Searching for the best lower bound from a fixed number of operators: 5 electrons in 4 orbitals of the radical [NH]C=O

The radical CH₂NO (SMILES [NH]C=O). Bond lengths in Å: C–H5 1.15. We keep 5 electrons in 4 localized ROHF/6-31G orbitals of the doublet, and freeze the other 18. Filled in the mean field: 1 = σ(C–H5), 2 = p(O). Half filled: 3 = sp(N). Empty: 4 = σ*(C–H5).

Let a_p and b_p remove an up and a down electron from orbital p, and E_pq = a_p†a_q + b_p†b_q. Then H = Σ h_pq E_pq + ½ Σ (pq|rs) (E_pq E_rs − δ_qr E_ps) is defined by these rounded integrals, with h_pq = h_qp and (pq|rs) = (qp|rs) = (rs|pq). Any others are set to zero. That can drop small repulsion integrals. With that and the rounding, this H is only a model of the active space. Energies are in millihartree.
h11 = −2332, h22 = −2063, h33 = −1683, h44 = −1469, h12 = 103, h13 = −20, h14 = −170, h24 = −7, h34 = 21
(11|11) = 654, (11|22) = 307, (11|33) = 329, (11|44) = 610, (22|22) = 729, (22|33) = 240, (22|44) = 333, (33|33) = 652, (33|44) = 313, (44|44) = 615
(12|12) = 5, (13|13) = 43, (14|14) = 148, (23|23) = 8, (24|24) = 24, (34|34) = 25
(11|13) = 69, (11|14) = 30, (11|24) = −39, (11|34) = −32, (22|12) = −22, (22|13) = 16, (22|14) = 50, (22|23) = 37, (22|24) = 80, (22|34) = 15, (33|12) = 6, (33|13) = −83, (33|14) = 26, (33|23) = −39, (33|24) = −16, (33|34) = 56, (44|13) = 68, (44|14) = 17, (44|23) = 4, (44|24) = −37, (44|34) = −35
(12|14) = −19, (12|24) = −2, (12|34) = −5, (13|14) = −22, (13|23) = 11, (13|24) = −6, (13|34) = −25, (14|23) = −5, (14|24) = 6, (14|34) = 38, (23|24) = 8, (23|34) = −6, (24|34) = 6

E₀ is the lowest energy of this finite-basis H for 5 electrons with total spin 1/2. ⟨H⟩ is linear in the moments γ_pq = ⟨E_pq⟩ and Γ(pq|rs) = ⟨E_pq E_rs⟩ − δ_qr γ_ps, the spin-free one- and two-electron reduced density matrices (RDMs). As H is real, we can take the state to be real, with γ_pq = γ_qp and Γ(pq|rs) = Γ(rs|pq) = Γ(qp|sr). Minimizing ⟨H⟩ over all values of the moments that meet a chosen set of necessary conditions is a semidefinite program, and gives a lower bound (the variational 2-RDM method, or bootstrap).

Our operators are the excitations E_pq, the triplet excitations M_pq = √6 b_p†a_q, the singlet pairs S_pq = b_q a_p + b_p a_q, the triplet pairs T_pq = √6 a_q a_p, the hole pairs S† and T†, and c_p = √2 a_p and c†. The square roots only clear fractions. Averaging a state over all directions of its spin leaves γ and Γ unchanged, so we always do so, for trial states too. Then γ and Γ determine the averages of our operators' products. Normal ordering gives
⟨S_pq†S_rs⟩ = Γ(pr|qs) + Γ(ps|qr)
For holes, add 2δ_pq w_rs + 2δ_rs w_pq − δ_ps w_rq − δ_rq w_ps to each Γ(pq|rs), where w = δ − γ.

The N-representability conditions that we impose are:
- Sum rules, two for the number of electrons and one for the total spin: Σ γ_pp = 5, Σ_r Γ(pq|rr) = 4γ_pq and Σ Γ(pq|qp) = −4.
- Box bounds: 0 ≤ γ_pp ≤ 2, 0 ≤ Γ(pp|qq) ≤ 4, and any other γ is within ±1 and Γ within ±2.
- ⟨A†A⟩ ≥ 0 for each single operator A above.
- The square O†O has ⟨O†O⟩ ≥ 0 for every real combination O of the operators in a chosen basis, so that their moment matrix ⟨A†B⟩ is positive semidefinite. It has a block for each type of operator, and the constant 1 counts as type E. Complete blocks give the P (S, T), Q (S†, T†) and G (E, M) conditions.

This H is small enough to diagonalize, so we do that first. To make a trial state, we take the main kets of the exact lowest state, and optimize and round their amplitudes. This trial state, which we don't normalize, gives an upper bound. In its kets, pq creates the singlet pair a_p†b_q† + a_q†b_p†, pp creates a_p†b_p†, and a lone p creates a_p†.
ψ = 500|11 22 3⟩ − 44|22 44 3⟩ + 18|13 22 4⟩ + 14|22 44 1⟩ − 10|22 33 4⟩ + 8|14 22 3⟩ − 6|11 44 3⟩ + 5|11 23 4⟩ + 5|12 44 3⟩ − 4|11 22 4⟩ + 4|12 33 4⟩ + 3|11 44 2⟩
Its energy is U ≈ −6801.496, and its correlation energy, counted from its first ket, is 16.5. The orbitals hold 1.98, 2.00, 1.00 and 0.02 electrons. By the gap we mean U minus the lower bound, and by a gain or loss a rise or fall of the lower bound. We also solve with complete blocks beforehand, and use that bound and E₀ to judge our progress and decide when to stop.

We start with these operators in the basis:
Complete blocks: E, M, S, T
The bound is then −6807.37.

We may add 6 operators, and want the smallest gap. We first choose them greedily. At each step we look for single operators or small groups that would rule out the current minimizer, and shortlist them, mainly by cheap estimates that use ψ. We try each candidate by solving again, and keep the one that raises the bound most per operator. Those that we show or work through are picked afterwards: the winner, and a sample that favours large gains and violations. Choices are made before rounding, and ties or very near ties are broken arbitrarily. Gains, losses and computed bounds follow from the rounded gaps, so a very small gain or loss shows as zero. Moments, matrix entries, weights and other diagnostics are each rounded from unrounded values, so they can disagree in the last digits, or show as zero when small. Numbers are computed in floating point unless they are called proved. Proved bounds are rounded outwards, and the windows between them come from the printed numbers, as do percentages. By the minimizer we mean the optimal moments, taken near their analytic centre if they aren't unique.

In tables, O combines the new operators, and perhaps some already in the basis, so that its square has a negative average at the minimizer.

Steps 1 and 2, showing only what we keep:
step | gap | add | O | ⟨O†O⟩ | in ψ | gain
1 | 5.87 | S11†, S33† | S33† + 0.9 S11† | −0.33 | 0.031 | 2.07
2 | 3.80 | S13† | S33† − 0.8 S13† | −0.035 | 0.0015 | 1.09

The dual solution is a certificate: it writes ⟨H⟩ as the bound plus nonnegative terms, such as weighted squares. A term's slack is its value in ψ, so the slacks add up to the gap and show where the bound, or ψ, falls short. In a tight certificate, an operator's square can therefore have a large weight only if the operator nearly annihilates ψ. A certificate's split into squares isn't unique, so squares that we quote in different places can come from different splits. If a square averages to −v at the minimizer, forcing it up to zero should raise the bound by about kv²/2, where k is its stiffness. A new operator often gains more than that, since it allows other squares too. One extra solve gives the stiffness of every square: 1/k = gᵀ(∇²Φ)⁻¹g, where g is the gradient of that average with respect to the independent moments, and Φ = −μ Σ log det is the interior-point solver's barrier, summed over the blocks and scalar inequalities, at the central path's point with μ = gap/200.

Step 3. The gap is 2.707. We try 11 candidates, and show 6.
Terms with most slack, taking at most one from each block: the square of M23 + 0.82 M24 + 0.43 M44 − 0.36 M14 + … with weight 29 has 0.6; the square of E11 + 0.84 E44 − 0.65 E24 − 2.56 + … with weight 147 has 0.41; the square of S44 + 0.39 S14 − 0.17 S34 + 0.1 S24 + … with weight 69 has 0.29.
The off-diagonal moments that lower the minimizer's energy most, relative to ψ, are Γ(14|14) = −0.184 (−0.174 in ψ; coefficient 148 in ⟨H⟩, counting every term with this moment), Γ(24|24) = −0.08 (−0.02 in ψ; coefficient 24 in ⟨H⟩), Γ(22|24) = −0.017 (−0.010 in ψ; coefficient 160 in ⟨H⟩) and Γ(11|13) = −0.008 (−0.001 in ψ; coefficient 138 in ⟨H⟩).
add | lowest eigenvector of the enlarged matrix | eigenvalue −v | eigenvector's square in ψ | k | kv²/2 | gain
S12† | 0.7 S33† + 0.7 S12† − 0.05 S11† + … | −0.088 | 0.0019 | 160 | 0.62 | 0.599
S14† | 0.7 S14† − 0.7 S13† + 0.2 S11† + 0.08 S33† | −0.0036 | 0.0027 | 19000 | 0.12 | 0.179
S22† | 0.7 S22† + 0.7 S33† − 0.06 S11† + 0.04 S13† | −0.011 | 0.0020 | 59 | 0.004 | 0.007
S24† | 0.7 S24† − 0.7 S13† + 0.3 S11† + 0.09 S33† | −0.0032 | 0.0034 | 18000 | 0.092 | 0.125
S44† | 0.8 S11† − 0.5 S13† − 0.3 S33† + 0.07 S44† | −0.0072 | 0.0034 | 3900 | 0.10 | 0.141
T14†, T24† | 0.9 T24† − 0.5 T14† | −0.0029 | 0.00037 | 9400 | 0.040 | 0.057
We keep S12†, which puts a singlet pair into σ(C–H5) and p(O). Since S12† puts an electron into the nearly full p(O), it nearly annihilates ψ, and its square averages to only 0.0006 there. The new certificate has S12† in the square of S33† − 0.9 S13† + 0.17 S11† + 0.11 S12†, with weight 49, and its cross terms with S12† supply all of the coefficient 22 of Γ(13|23) in ⟨H⟩.

Step 4. The gap is 2.108. We try 11 candidates, and show 7.
The minimizer has Γ(23|23) = −0.024 (0.000 in ψ; coefficient 8 in ⟨H⟩), γ22 = 1.995, γ33 = 1.003, Γ(22|22) = 1.990 and Γ(33|33) = 0.006. For O = S22† + S33†,
⟨O†O⟩ = [4 − 4γ22 + 2Γ(22|22)] + [4 − 4γ33 + 2Γ(33|33)] + 4Γ(23|23) = 0.000 + 0.000 − 0.096 = −0.096, against 0.004 in ψ.
Adding S22† would give the enlarged matrix the lowest eigenvalue −0.048, whose eigenvector's square has stiffness 43, which suggests a gain of 0.050. It gains 0.089.
Other candidates:
add | eigenvector | −v | in ψ | k | kv²/2 | gain
S34† | 0.9 S13† + 0.3 S33† − 0.2 S11† − 0.08 S34† + … | −0.0057 | 0.010 | 5400 | 0.088 | 0.108
S14† | 0.7 S14† − 0.7 S13† + 0.2 S11† − 0.05 S33† + … | −0.0029 | 0.0033 | 14000 | 0.059 | 0.108
S24† | 0.7 S24† − 0.6 S13† + 0.3 S33† + 0.2 S11† + … | −0.0032 | 0.0012 | 14000 | 0.072 | 0.100
S44† | 0.8 S11† − 0.5 S13† − 0.2 S12† + 0.07 S44† + … | −0.0042 | 0.0031 | 3700 | 0.033 | 0.072
T13†, T24† | T24† − 0.2 T13† | −0.0014 | 0.00044 | 8800 | 0.009 | 0.020
T14†, T24† | 0.9 T24† − 0.5 T14† | −0.0024 | 0.00031 | 15000 | 0.043 | 0.060
We keep S34†, which puts a singlet pair into sp(N) and σ*(C–H5). To see why S13† and S34† go together, note that S13†|13 22 4⟩ = 2 S34†|11 22 3⟩ and S13†|14 22 3⟩ = −S34†|11 22 3⟩. In ψ, |13 22 4⟩, |14 22 3⟩ and |11 22 3⟩ have amplitudes 18, 8 and 500, so they cancel in S13† − 0.056 S34†. Its square averages to 0.0080 in ψ, against 0.012 for S13† alone. The new certificate has S34† in the square of S13† − 0.34 S33† − 0.16 S12† − 0.06 S34† + …, with weight 36.

Step 5. The gap is 2.000. We try 5 candidates.
Terms with most slack: the square of M24 + 0.52 M23 + 0.41 M44 − 0.41 M14 + … with weight 47 has 0.5; the square of E11 + 0.88 E44 − 0.39 E34 − 2.37 + … with weight 213 has 0.33.
(a) The minimizer has Γ(13|41) = 0.016 (0.008 in ψ; coefficient −44 in ⟨H⟩) and γ34 = −0.019 (−0.011 in ψ; coefficient 42 in ⟨H⟩). For A = S14†, B = S13† and C = S34†,
⟨A†A⟩ = 2 − γ11 − γ44 + Γ(11|44) + Γ(14|41) = 0
⟨A†B⟩ = −γ34 + Γ(11|34) + Γ(13|41) = 0.0030, ⟨B†B⟩ = 2 − γ11 − γ33 + Γ(11|33) + Γ(13|31) = 0.0067
⟨A†C⟩ = −γ13 + Γ(13|44) + Γ(14|43) = 0.010, ⟨B†C⟩ = −γ14 + Γ(13|34) + Γ(14|33) = 0.076, ⟨C†C⟩ = 2 − γ33 − γ44 + Γ(33|44) + Γ(34|43) = 0.99
So O = A − 0.8B + 0.05C has ⟨O†O⟩ = −0.0031, against 0.0030 in ψ.
Adding S14† would give eigenvalue −0.0026 and stiffness 21000, so we expect 0.071. It gains 0.096.
(b) The minimizer has γ12 = −0.0048 (−0.0030 in ψ; coefficient 206 in ⟨H⟩) and Γ(14|14) = −0.183 (−0.174 in ψ; coefficient 148 in ⟨H⟩). For A = S11†, B = S12† and C = S44†,
⟨A†A⟩ = 4 − 4γ11 + 2Γ(11|11) = 0.0332
⟨A†B⟩ = −2γ12 + 2Γ(11|12) = 0.0062, ⟨B†B⟩ = 2 − γ11 − γ22 + Γ(11|22) + Γ(12|21) = 0.005
⟨A†C⟩ = 2Γ(14|14) = −0.366, ⟨B†C⟩ = 2Γ(14|24) = −0.031, ⟨C†C⟩ = 4 − 4γ44 + 2Γ(44|44) = 3.95
So O = A − 0.5B + 0.1C has ⟨O†O⟩ = −0.0024, against 0.0022 in ψ.
Adding S44† would give eigenvalue −0.0029 and stiffness 11000, so we expect 0.046. It gains 0.066.
(c) The minimizer has Γ(23|23) = −0.023 (0.000 in ψ; coefficient 8 in ⟨H⟩), γ22 = 1.995, γ33 = 1.003, Γ(22|22) = 1.990 and Γ(33|33) = 0.006. For O = S22† + S33†,
⟨O†O⟩ = [4 − 4γ22 + 2Γ(22|22)] + [4 − 4γ33 + 2Γ(33|33)] + 4Γ(23|23) = 0.000 + 0.000 − 0.092 = −0.092, against 0.0041 in ψ.
Adding S22† would give eigenvalue −0.045 and stiffness 45, so we expect 0.046. It gains 0.229.
Gains from other candidates: S23† → 0.099; S24† → 0.067.
We keep S22†, which puts a singlet pair into p(O). Since S22† puts an electron into the nearly full p(O), it nearly annihilates ψ, and its square averages to only 0.0006 there. The new certificate has S22† in the square of S22† − 0.18 S12† + 0.014 S33† + …, with weight 113, and its cross terms with S22† supply 6.4 of the coefficient 8 of Γ(23|23) in ⟨H⟩.

With 6 operators added, the bound is −6803.267 and the gap is 1.771.

Later choices can make earlier ones redundant, so we next try swaps. We take out each of the added operators in turn, try up to 20 likely others in its place, and list the best of them. For up to seven rounds we make the best swap, unless it gains very little. After the first round, a table may show only the best swap and a random sample of the others.

Swap 1. The gap is 1.771.
Slack in each block or other part of the certificate, leaving out any that rounds to zero: single operators 0.12, E 0.41, M 0.75, S 0.21, S† 0.28.
take out | gap without it | put in | gap then
S11† | 4.59 | S44† | 3.87
S12† | 2.412 | S44† | 1.718
S13† | 2.658 | S44† | 1.733
S22† | 2.000 | S23† | 1.901
S33† | 5.46 | S44† | 4.50
S34† | 2.019 | S44† | 1.413
Without S34†, the minimizer has Γ(24|24) = −0.07 (−0.02 in ψ; coefficient 24 in ⟨H⟩) and Γ(22|22) = 1.990 (1.999 in ψ). For A = S22†, B = S11† and C = S44†,
⟨A†A⟩ = 4 − 4γ22 + 2Γ(22|22) = 0.000
⟨A†B⟩ = 2Γ(12|12) = 0.000, ⟨B†B⟩ = 4 − 4γ11 + 2Γ(11|11) = 0.034
⟨A†C⟩ = 2Γ(24|24) = −0.14, ⟨B†C⟩ = 2Γ(14|14) = −0.36, ⟨C†C⟩ = 4 − 4γ44 + 2Γ(44|44) = 3.95
So O = A + 0.8B + 0.1C has ⟨O†O⟩ = −0.024, against 0.0022 in ψ.
We swap S34† for S44†.

Swap 2. The gap is 1.413.
take out | gap without it | put in | gap then
S11† | 4.28 | S34† | 3.87
S12† | 1.981 | S34† | 1.718
S13† | 2.281 | S34† | 1.733
S22† | 2.036 | S34† | 1.934
S33† | 4.99 | S34† | 4.50
S44† | 2.019 | S34† | 1.771
These swaps would gain very little, if anything, so we stop.

A greedy search favours the blocks that it has already opened. So for each block that lacks more than 4 operators at the start, we also try filling it first, and using the others only once it stops gaining. In both stages we undo any last steps that gain little per operator. These are the operators picked, with the gap after each:
Block S† first: we end with the same operators as the greedy search.
Block T† first: we find no operator or small group in it that is worth adding.
We also try a beam search, with a tighter shortlist. It extends each basis by only its most promising candidates, and keeps the best four such bases of each size, counting those with equal gaps as one. It picks these, with the gap after each: S11† and S33† → 3.80; S13† → 2.707; S44† → 2.566; S22† → 1.981; S12† → 1.413.

We can also work downwards, by completing blocks and then repeatedly dropping the new operators that the certificate needs least, until few enough are left:
blocks completed | new operators | gap with them all | left after pruning | gap
S† | 10 | 0.683 | S13†, S22†, S24†, S33†, S34†, S44† | 3.70
all | 24 | 0.654 | S13†, S22†, S24†, S33†, S34†, S44† | 3.70

The best choice that we kept is S11†, S12†, S13†, S22†, S33† and S44†, with a gap of 1.413 against the greedy 1.771. It has 5 operators in common with the greedy choice.

Completing every block, which gives all of P, Q and G, would leave a gap of 0.654. Adding the T1 and T2 conditions as well, ⟨O†O + OO†⟩ ≥ 0 for every cubic O, would leave 0.076.

The sum-of-squares certificate for the conditions that we chose, rounded to rational numbers and verified in exact arithmetic, proves E₀ ≥ −6802.909. These are some of its main squares:
weight | operator | slack
220 | M14 − 0.15 M44 + 0.15 M34 − 0.12 M11 + … | 0.21
177 | E11 + 0.92 E44 − 0.45 E34 − 2 + … | 0.20
94 | S33† − 0.57 S13† + 0.1 S11† + 0.06 S12† + … | 0.02
30 | E14 − 0.54 E24 + 0.29 E21 − 0.18 E13 + … | 0.03
15 | S44 − 0.3 S34 + 0.24 S33 + 0.12 S24 + … | 0.05
13 | S11† − 0.57 S13† − 0.36 S12† + 0.08 S44† | 0.04
The sum E11 + E44 counts the electrons in σ(C–H5) and σ*(C–H5) together, and that number fluctuates much less than its parts: its variance is 0.0023 in ψ, against 0.035 for E11 alone.

With the trial state, we have proved −6802.909 ≤ E₀ ≤ −6801.495, a window of 1.414, or 8.6% of ψ's correlation energy. Our earlier diagonalization gave E₀ ≈ −6801.569, so the lower bound is off by 1.340 and the upper by 0.074.